Enclosing the natural occupation numbers of fluorosilane

Fluorosilane, H₃SiF, has Si–F in that order along the threefold axis z, and one H in the yz plane. It has Si–H = 1.49 Å, Si–F = 1.63 Å and ∠HSiF = 109°. Ĥ is the Coulomb Hamiltonian of 14 electrons (12 more are frozen) in 9 orbitals: 5a₁² 6a₁² 2e⁴ 7a₁² 3e⁴ of Hartree–Fock (RHF) in cc-pVDZ, and the lowest 2 of the 4 virtual combinations closest to the STO-3G space. Its rounded integrals define a finite-basis problem, not the continuum one. Energies are in mEh, with totals counted from E(RHF) = −390.162 Eh. The Fock levels are 5a₁ −1577 (90% on F), 6a₁ −769 (43% on F), 2e −655 (89% on F), 7a₁ −632 (44% on F), 3e −490 (64% on H), 8a₁ 379 (66% on Si) and 9a₁ 433 (61% on Si). Percentages are uncertified weights of orbitals on sets of like atoms and, below, of vectors in excitations i → a of the RHF determinant (only the largest are listed).

ψ is the lowest of 302 ¹A′ states (in Cs), and n₁ ≥ … ≥ n₉ are the eigenvalues of its spin-summed one-electron density matrix. Given sharp floors L under its energy and β under the next level, bound them from the energies E and occupations of trial states φ: the normalized Møller–Plesset wavefunctions through a given order. Bounds are rounded outwards. Widths are taken from the printed bounds; other table entries, intermediate steps and diagnostics use unrounded values.

As an exception, sums of occupations come from their rounded bounds. The margin (±) from Weyl's inequality is rounded up.

The second ¹A′ level (55% 3e → 8a₁), rounded down, is β = 514. A verified Cholesky factorization of Ĥ − β plus a rank-one term proves that only ψ lies below it (this step needs the whole matrix, and is not timed below). A converged Temple bound gives L ≈ −17.2424. By Eckart, the angle between φ and ψ has sin²θ ≤ (E − L)/(β − L). Half of any orbital's occupation is a probability, sin²α, and no measurement separates two states by more than their angle, so α moves by at most θ. By min–max this holds for each n_k.

Order 1 lies 1.1927 above L, so θ ≤ arcsin √(1.1927/531.242) ≈ 0.04741. Its n₈ = 0.00718 has α = 0.0599, so ψ's lies between 2 sin²(0.0599 − θ) and 2 sin²(0.0599 + θ), in [0.0003, 0.0230]. Its n₇ = 1.99469 has α = 1.5193, so ψ's lies between 2 sin²(1.5193 − θ) and 2 sin²(1.5193 + θ), in [1.980, 2]. Weyl's inequality with the trace distance gives only n₈ = 0.0072 ± 0.0948, which does not even prove it positive. The last column divides by the uncertified true n₈ = 0.0123.
φ | dimension | ms to find φ | E − L | θ ≤ | true θ (uncertified) | n₇ of φ | of ψ | n₈ of φ | of ψ | width/n₈
RHF | 1 | <0.1 | 17.2 | 0.182 | 0.10 | 2 | [1.935, 2] | 0 | [0, 0.065] | 5.3
order 1 | 76 | 0.9 | 1.19 | 0.0475 | 0.031 | 1.9947 | [1.980, 2] | 0.0072 | [0.0003, 0.0230] | 1.8
order 2 | 302 | 1 | 0.140 | 0.0163 | 0.012 | 1.9918 | [1.9871, 1.9955] | 0.0105 | [0.0063, 0.0158] | 0.77
order 3 | 302 | 2 | 0.0190 | 0.00599 | 0.0044 | 1.9907 | [1.9889, 1.9923] | 0.0116 | [0.0098, 0.0136] | 0.31
order 4 | 302 | 2 | 0.00270 | 0.00226 | 0.0017 | 1.9903 | [1.9896, 1.9909] | 0.0120 | [0.0113, 0.0128] | 0.12
order 6 | 302 | 2 | 5.58×10⁻⁵ | 0.000325 | 0.00024 | 1.9901 | [1.98997, 1.99016] | 0.0122 | [0.01212, 0.01233] | 0.017

With order 6's θ ≤ 0.000325:
occupation | φ's natural orbital | in φ | α | in ψ
n₁ | 84% 5a₁ | 1.99993 | 1.56477 | [1.999919, 1.999936]
n₂, n₃ | 97% 2e | 1.99981 | 1.56117 | [1.999801, 1.999827]
n₄ | 64% 6a₁ | 1.99672 | 1.53026 | [1.99666, 1.99677]
n₅, n₆ | 97% 3e | 1.99661 | 1.52962 | [1.99655, 1.99667]
n₇ | 58% 7a₁ | 1.99007 | 1.50027 | [1.98997, 1.99016]
n₈ | 98% 8a₁ | 0.01222 | 0.07826 | [0.01212, 0.01233]
n₉ | 98% 9a₁ | 0.00821 | 0.06413 | [0.00813, 0.00830]

The weak occupations, from n₈ on, add up to [0.02025, 0.02063], while 14 less the others gives [0.02014, 0.02075]. Provably none lies between 0.02 and 1.98, a common rule for choosing active orbitals. Lowering L by 0.1 would widen n₈ to [0.0083, 0.0169], by 1 to [0.002, 0.030] and by 10 to [0, 0.091].

Varying Si–F, with new orbitals, order 6 gives:
Si–F | E − L | β − L | θ ≤ | n₇ of φ | of ψ | n₈ of φ | of ψ
1.63 Å | 5.58×10⁻⁵ | 531 | 0.000325 | 1.9901 (7a₁) | [1.98997, 1.99016] | 0.0122 (8a₁) | [0.01212, 0.01233]
1.90 Å | 0.000353 | 375 | 0.000971 | 1.9796 (7a₁) | [1.97922, 1.98001] | 0.0227 (8a₁) | [0.02226, 0.02309]
2.20 Å | 0.00208 | 245 | 0.00292 | 1.9630 (7a₁) | [1.9614, 1.9646] | 0.0397 (8a₁) | [0.0380, 0.0414]
2.60 Å | 0.0127 | 146 | 0.00933 | 1.9356 (7a₁) | [1.928, 1.942] | 0.0676 (8a₁) | [0.061, 0.075]

So n₈ rises at each step from 1.63 Å to 2.60 Å.